Cutting 1-phenylbutadiene into fragments: lower bounds in the extended Hubbard model

The molecule is C₁₀H₁₀, with the SMILES C=CC=Cc1ccccc1. Its 10 carbons, numbered in that order, have one π orbital each, and the 10 bonds are 1–2–…–10 and 5–10. The Hamiltonian is H = −t Σ hᵢⱼ + U Σ nᵢ↑nᵢ↓ + V Σ (nᵢ − 1)(nⱼ − 1), where hᵢⱼ = Σσ (c†ᵢσ cⱼσ + h.c.) hops along a bond. Here t = 1, U = 8 and V = 1.5 on the bonds, so energies are in units of t.

We bound E₀, the lowest energy of this finite lattice model with 10 π electrons, using interacting pieces of at most six atoms.

Bounds are rounded outwards (lower ones down, upper ones up). Gaps and percentages come from the printed numbers.

From above, the best determinant found, which breaks spin symmetry with |n↑ − n↓| up to 0.95, gives −2.983 and a Lanczos vector of spin 0 over 63,504 determinants gives E₀ ≤ −3.971, with a hopping energy of −7.37. For a lower bound, put xᵢ = nᵢ − 1 and qᵢ = xᵢ²/2. Since Σxᵢ = 0, the on-site terms equal 8Σqᵢ. If H is cut into pieces, E₀ is at least the sum of their lowest eigenvalues, each taken over all electron numbers N and spins S (Anderson's bound).

Start with the stars (an atom and its neighbours). A piece that lies inside a larger one is dropped. Each term is shared equally among those of the nine pieces that contain it. Like pieces share a row.

piece | how many | N, S | energy ≥
−h₁₂ − (1/2)h₂₃ + 8q₁ + 4q₂ + (8/3)q₃ + (3/2)x₁x₂ + (3/4)x₂x₃ | 1 | 3, 1/2 | −0.8670
−(1/2)(h₂₃ + h₃₄) + 4q₂ + (8/3)(q₃ + q₄) + (3/4)(x₂x₃ + x₃x₄) | 1 | 3, 1/2 | −0.5695
−(1/2)(h₃₄ + h₄₅) + (8/3)(q₃ + q₄) + 2q₅ + (3/4)(x₃x₄ + x₄x₅) | 3 | 3, 1/2 | −0.6705
−(1/2)(h₄₅ + h₅₆ + h₅,₁₀) + (8/3)(q₄ + q₆ + q₁₀) + 2q₅ + (3/4)(x₄x₅ + x₅x₆ + x₅x₁₀) | 1 | 4, 1 | −0.9055
−(1/2)(h₆₇ + h₇₈) + (8/3)(q₆ + q₇ + q₈) + (3/4)(x₆x₇ + x₇x₈) | 3 | 3, 1/2 | −0.6271

So E₀ ≥ −0.8670 − 0.5695 − 3×0.6705 − 0.9055 − 3×0.6271 = −6.2348. The pieces' ground states disagree: ⟨h₄₅⟩ is 0.94 in {4, 5, 6, 10} but 1.22 in {3, 4, 5} (the symmetry-averaged trial state has 0.50), and ⟨q₃⟩ is 0.021 in {1, 2, 3} but 0.090 in {2, 3, 4} (the trial state has 0.050). Moving a little of a term to the piece where it contributes the higher energy raises the sum.

The next table tunes the shares, then adds a free-electron piece that spans the whole graph (its minimum is −Σ|one-electron levels|), and then lets overlapping pieces trade terms Sᵢ·Sⱼ, xᵢxⱼ and longer hops that cancel in the sum. A linking piece is a bond that those rings miss, with its neighbours if that makes at most six.

pieces | how many | atoms in each | equal | tuned | free piece | trades | gap/hopping energy | seconds
bonds | 10 | 2 | −11.262 | −11.085 | −9.527 | −9.527 | 75% | 0.9
stars | 9 | 3–4 | −6.235 | −4.810 | −4.810 | −4.745 | 11% | 2.3
connected triples | 11 | 3 | −6.543 | −5.158 | −5.158 | −5.132 | 16% | 1.8
hexagons with linking pieces | 4 | 4–6 | −5.147 | −4.207 | −4.207 | −4.161 | 2.6% | 7.3
connected sets of four | 13 | 4 | −6.208 | −4.500 | −4.500 | −4.405 | 5.9% | 3.5
bonds with all their neighbours | 9 | 4–5 | −5.873 | −4.424 | −4.424 | −4.342 | 5.0% | 3.5

For the hexagons with linking pieces, the three steps remove 80%, 0% and 4% of the equal shares' gap.

Here is a whole certificate on the hexagons with linking pieces, with the shares from the column “trades” rounded. One piece is left with no terms. A piece's slack is its mean in the trial state less its bound.

piece | copies | N, S | energy ≥ | slack
−h₁₂ − 0.98h₂₃ − 0.62h₃₄ + 8q₁ + 7.94q₂ + 6.82q₃ − 0.01q₄ + 1.5x₁x₂ + 1.12x₂x₃ − 0.78x₂x₄ − 0.64x₃x₄ + 0.1S₂·S₃ + 0.41S₂·S₄ − 0.15S₃·S₄ | 1 | 3, 1/2 or 5, 1/2 | −1.017 | 0.019
−0.02h₂₃ − 0.1h₃₄ − 0.25h₄₅ + 0.06q₂ + 0.98q₃ + 3.07q₄ + 0.03q₅ + 0.38x₂x₃ + 0.78x₂x₄ + 1.43x₃x₄ − 0.22x₃x₅ − 0.07x₄x₅ − 0.1S₂·S₃ − 0.41S₂·S₄ + 0.03S₃·S₄ + 0.01S₃·S₅ − 0.13S₄·S₅ | 1 | 4, 0 | −0.170 | 0.025
−0.28h₃₄ − 0.75h₄₅ − 0.51(h₅₆ + h₅,₁₀) + 0.2q₃ + 4.94q₄ + 8.09q₅ + 0.5(q₆ + q₁₀) + 0.71x₃x₄ + 0.22x₃x₅ + 1.57x₄x₅ + x₅x₆ + x₅x₁₀ − 0.51x₆x₁₀ + 0.12S₃·S₄ − 0.01S₃·S₅ + 0.13S₄·S₅ + 0.28(S₅·S₆ + S₅·S₁₀) + 0.41S₆·S₁₀ | 1 | 4, 0 or 6, 0 | −1.051 | 0.113
−0.49(h₅₆ + h₅,₁₀) − (h₆₇ + h₇₈ + h₈₉ + h₉,₁₀) − 0.12q₅ + 7.5(q₆ + q₁₀) + 8(q₇ + q₈ + q₉) + 0.5(x₅x₆ + x₅x₁₀) + 1.5(x₆x₇ + x₇x₈ + x₈x₉ + x₉x₁₀) + 0.51x₆x₁₀ − 0.28(S₅·S₆ + S₅·S₁₀) − 0.41S₆·S₁₀ | 1 | 5, 1/2 or 7, 1/2 | −1.931 | 0.040

So E₀ ≥ −1.017 − 0.170 − 1.051 − 1.931 = −4.169. The slacks add up to 0.197, which is this certificate's gap up to rounding, and 57% of that lies in the piece on {3, 4, 5, 6, 10}. The best entry in the table of all the cuts gives −4.161 ≤ E₀ ≤ −3.971.